Delsarte–Yudin bounds for 86 particles on the sphere S⁵ with the Yukawa repulsion exp(−2.5r)/r

N = 86 classical particles lie on the unit sphere in ℝ⁶, and r is the chord between two. The energy E sums exp(−2.5r)/r over all 3655 pairs, and E₀ is its minimum.

Bounds are rounded outwards (lower ones down, upper ones up). Gaps come from the printed bounds, and shares of the gap are rounded so that they add up.

Write exp(−2.5r)/r as f(t), with t = x·y = 1 − r²/2. The zonal polynomials of S⁵ are P₁ = t, P₂ = (6t² − 1)/5, P₃ = (8t³ − 3t)/5, P₄ = (80t⁴ − 48t² + 3)/35, P₅ = (24t⁵ − 20t³ + 3t)/7, P₆ = (112t⁶ − 120t⁴ + 30t² − 1)/21, … By the addition theorem, each structure factor S_k = 1 + (1/43) Σ_pairs P_k(t) is a sum of squares. For h = Σ c_k P_k,
E = 3698 c₀ − 43 h(1) + Σ_pairs (f − h) + 43 Σ_(k≥1) c_k S_k,
so E₀ ≥ 3698 c₀ − 43 h(1) if h ≤ f and c₁, c₂, … ≥ 0.

Where should h touch f? The uniform moments are ⟨t^j⟩ = 0, 1/6, 0, 1/16, 0, 1/32, 0, … If S₁ to S_m vanished, a particle's 85 partners would have Σ t^j = 86⟨t^j⟩ − 1 = −1, 40/3, −1, 35/8, −1, 27/16, −1, … up to j = m. Rule m, the Gauss or Radau quadrature for these sums, puts w partners at each root t of a polynomial. As f's derivatives are nonnegative, its Hermite interpolant there is an h ≤ f. Each has c_k ≥ 0, and proves E₀ ≥ 43 Σ w f. The last column is the rule's own 1 + Σ w P_(m+1)(t), which no real configuration can make negative. All entries are calculated from the unrounded t and w.
m | polynomial | t (w) | f(t) | lower bound | S_(m+1)
1 | 85t + 1 | −0.012 (85) | 0.02007 | 73.3 | −16
2 | (t + 1)(252t − 37) | −1 (11.75), 0.147 (73.25) | 0.003369, 0.02922 | 93.7 | −17
3 | 237t² + 15t − 37 | −0.428 (40.37), 0.365 (44.63) | 0.008654, 0.05299 | 116.7 | −5.1
4 | (t + 1)(296t² − 44t − 37) | −1 (2.79), −0.287 (47.08), 0.436 (35.13) | 0.003369, 0.01129, 0.06609 | 123.09 | −4.6
5 | 472t³ + 120t² − 147t − 15 | −0.655 (14.93), −0.097 (43.89), 0.498 (26.18) | 0.005814, 0.01663, 0.08165 | 127.04 | −0.55
6 | (t + 1)(1760t³ + 312t² − 528t − 39) | −1 (0.4), −0.610 (16.88), −0.072 (42.43), 0.504 (25.28) | 0.003369, 0.006281, 0.01756, 0.08338 | 127.307 | 2.4
At m = 7, 360t⁴ + 1400t³ + 204t² − 420t − 39 has a root outside (−1, 1). Rule 6 has S₈ = 3.7, S₉ = −1.1, S₁₀ = 0.079, S₁₁ = 1.3, S₁₂ = 1.6.

For an explicit h of degree 5, round the nodes to −0.7, −0.7, −0.1, −0.1, 0.5, 0.5 (doubled where h is tangent). Calculated unrounded and shown to 5 decimals, f's divided differences are
order 0: 0.0054, 0.0054, 0.01653, 0.01653, 0.08208, 0.08208
order 1: 0.00891, 0.01856, 0.03538, 0.10925, 0.2873
order 2: 0.01609, 0.02804, 0.12311, 0.29674
order 3: 0.01992, 0.07923, 0.28938
order 4: 0.04942, 0.17513
order 5: 0.10476
h = 0.0054 + 0.00891(t + 0.7) + 0.01609(t + 0.7)² + 0.01992(t + 0.7)²(t + 0.1) + 0.04942(t + 0.7)²(t + 0.1)² + 0.10476(t + 0.7)²(t + 0.1)²(t − 0.5)
= 0.02048 + 0.04416t + 0.0554t² + 0.0969t³ + 0.16466t⁴ + 0.10476t⁵
= 0.04 + 0.10014 P₁ + 0.12849 P₂ + 0.11512 P₃ + 0.07204 P₄ + 0.03055 P₅.
Here f − h = (t + 0.7)²(t + 0.1)²(t − 0.5)² f⁽⁶⁾(ξ)/720 ≥ 0, h(1) = 0.4863 and E₀ ≥ 127.0.

Rule 6 violates S₉ ≥ 0. Linear programs go further, with h ≤ f proved in interval arithmetic.
degree | k > 6 held at S_k ≈ 0 | nearest shells t (w) with w ≥ 0.01, uncertified | lower bound | next S_k ≤ −0.002 (k ≤ 22) | seconds
9 | 9 | −0.559 (16.01), −0.062 (41.28), 0.506 (25.06) | 127.346 | S₁₀ = −0.75 | 0.05
10 | 9, 10 | −0.41 (12.05), −0.044 (38.19), 0.507 (24.78) | 127.386 | – | 0.05

The best of 1000 numerical descents has, numerically, 17 kinds of site, with t from −0.997 to 0.583. Its verified energy gives 127.386 ≤ E₀ ≤ 128.106. Random positions average 168.33, so the correlation energy (the amount that the upper bound saves) is 40.22. Relative to the correlation energy, the gap is 136% at degree 1, 86% at 2, 28% at 3, 12% at 4, 2.7% at 5, 2.0% at 6, 1.9% at 9 and 1.8% at 10.

Of the remaining gap of 0.720, Σ (f − h) supplies 34.8% (all shares are uncertified, and from unrounded values). Here the trial's pairs are assigned to the relaxed optimum's nearest shell in t:
r | partners, relaxed | partners, trial | share of gap
0.993 | 24.8 | 25.05 | 30.7%
1.445 | 38.2 | 40.3 | 3.0%
1.679 | 12.0 | 8.67 | 0.3%
1.840 | 9.87 | 10.74 | 0.7%
2.000 | 0.11 | 0.23 | 0.1%
The S_k supply 65.2%. Forbidding P_k at degree 10 adds the last column to the relative gap. A 0 means zero within the solvers' tolerance.
k | c_k | relaxed S_k | trial S_k | share of gap | loss
1 | 0.103 | 0 | 3.2×10⁻⁶ | under 0.1% | 247%
2 | 0.135 | 0 | 0.00036 | 0.3% | 120%
3 | 0.125 | 0 | 0.0065 | 4.9% | 70%
4 | 0.0866 | 0 | 0.022 | 11.6% | 24%
5 | 0.0430 | 0 | 0.082 | 21.1% | 8.7%
6 | 0.0119 | 0 | 0.34 | 24.0% | 0.18%
7 | 0 | 2.7 | 2.2 | 0% | 0
8 | 0 | 2.6 | 2.6 | 0% | 0
9 | 0.00201 | 0 | 0.10 | 1.2% | 0.20%
10 | 0.00178 | 0 | 0.20 | 2.1% | 0.098%

No slack term can exceed the gap, so a ground state has every r ≥ 0.35 (by interval bounds on the last f − h; the trial's least is 0.913) and S₁ ≤ 0.720/(43c₁) ≤ 0.17, or |Σx| ≤ 3.9.